Two electrons on a ring with two barriers

Two electrons (ħ = m = 1) move in the continuum on a ring of circumference 12, with −6 ≤ x ≤ 6, in the potential v(x) = 0.5χ[−1.5, −0.5] + 0.5χ[0.75, 1.25], where χ is 1 on its interval and 0 elsewhere. They have the softened Coulomb repulsion w(r) = 1/√(r² + 0.25) along the chord r = (12/π)|sin(πΔx/12)|. E is the lowest singlet without flux. What does a flux Φ of half a quantum do?

Bounds, including those on w and one-electron levels, are rounded outwards (lower ones down, upper ones up). Gaps come from the printed numbers.

The lowest one-electron levels are:
Φ | orbital | free wavenumber | energy to first order in v | certified at least
0 | 1 | 0 | 0 + 0.062 | 0.031
0 | 2, 3 | ±(1/6)π | 0.137 + 0.063 ± 0.034 | 0.158, 0.239
0 | 4, 5 | ±(1/3)π | 0.548 + 0.063 ± 0.030 | 0.587, 0.632
½ | 1, 2 | ±(1/12)π | 0.034 + 0.062 ± 0.055 | 0.039, 0.116
Dropping w gives E ≥ 2 × 0.031 = 0.062, and w ≥ w(12/π) ≥ 0.259 raises that to 0.321.

A preliminary trial state gives E ≤ 0.47. Bazley's inequality w ≥ P[P(w + c)⁻¹P]⁻¹P − c holds for any projection P and shift c > 0. If P keeps the orbital products with energy under the cutoff 0.47 + c, all others stay at or above 0.47, and a finite matrix gives the bound. For the orbitals (1,1) alone, ⟨w⟩ ≈ 0.660 would become 1/0.8080 − 0.7 ≈ 0.538 at c = 0.7. The cutoff 1.17 keeps twelve singlets and gives 0.466. The best trial state's main configurations in the first eight orbitals have these uncertified weights.
orbitals | energy | in that matrix's lowest state | in the best trial state
(1,1) | 2 × 0.031 = 0.062 | 0.6522 | 0.6492
(2,2) | 2 × 0.158 = 0.316 | 0.1923 | 0.1940
(1,3) | 0.031 + 0.239 = 0.270 | 0.1253 | 0.1262
(3,3) | 2 × 0.239 = 0.478 | 0.0287 | 0.0291
(1,4) | 0.031 + 0.587 = 0.618 | 0.0005 | 0.0005
(1,2) | 0.031 + 0.158 = 0.189 | 0.0004 | 0.0004
(1,5) | 0.031 + 0.632 = 0.663 | 0.0002 | 0.0002
all others | – | 0.0004 | 0.0004

Rayleigh–Ritz gives upper bounds, and gaps are relative to w's effect, 0.405.
c | cutoff | states | lower | upper | gap | time
0.7 | 1.17 | 12 | 0.46646 | 0.46697 | 0.13% | 40 ms
3 | 3.47 | 38 | 0.466627 | 0.466698 | 0.018% | 40 ms
10 | 10.47 | 127 | 0.4666498 | 0.4666586 | 0.0022% | 60 ms
At the fixed cutoff 3.47, c = 0.15 gives 0.466464, c = 1.5 gives 0.466589, c = 3 gives 0.466627 and c = 3.3 gives only the omitted states' 3.47 − 3.3 = 0.17. Altogether 0.4666498 ≤ E ≤ 0.4666586.

The same method encloses the other states.
state | bound without w | main orbitals and weight | lower | upper | minus E
lowest triplet at Φ = 0 | 0.189 | (1,2), 96% | 0.5052471 | 0.5052537 | [0.0385885, 0.0386039]
lowest singlet at Φ = ½ | 0.078 | (1,1), 51% | 0.4997014 | 0.4997088 | [0.0330428, 0.0330590]
lowest triplet at Φ = ½ | 0.155 | (1,2), 97% | 0.4723491 | 0.4723574 | [0.0056905, 0.0057076]
The flux raises the ground state by between 0.0056905 and 0.0057076. The ground state is a singlet at Φ = 0 and a triplet at Φ = ½.

Other repulsions give:
w | ground state at Φ = 0 | at Φ = ½ | shift
0.1/√(r² + 0.25) | singlet [0.12293, 0.12294] | singlet [0.14616, 0.14617] | [0.02322, 0.02324]
0.25/√(r² + 0.25) | singlet [0.19834, 0.19835] | singlet [0.22732, 0.22733] | [0.02897, 0.02899]
0.5/√(r² + 0.25) | singlet [0.29913, 0.29915] | triplet [0.31804, 0.31806] | [0.01889, 0.01893]
1.5/√(r² + 0.25) | singlet [0.62019, 0.62021] | triplet [0.62237, 0.62239] | [0.00216, 0.00220]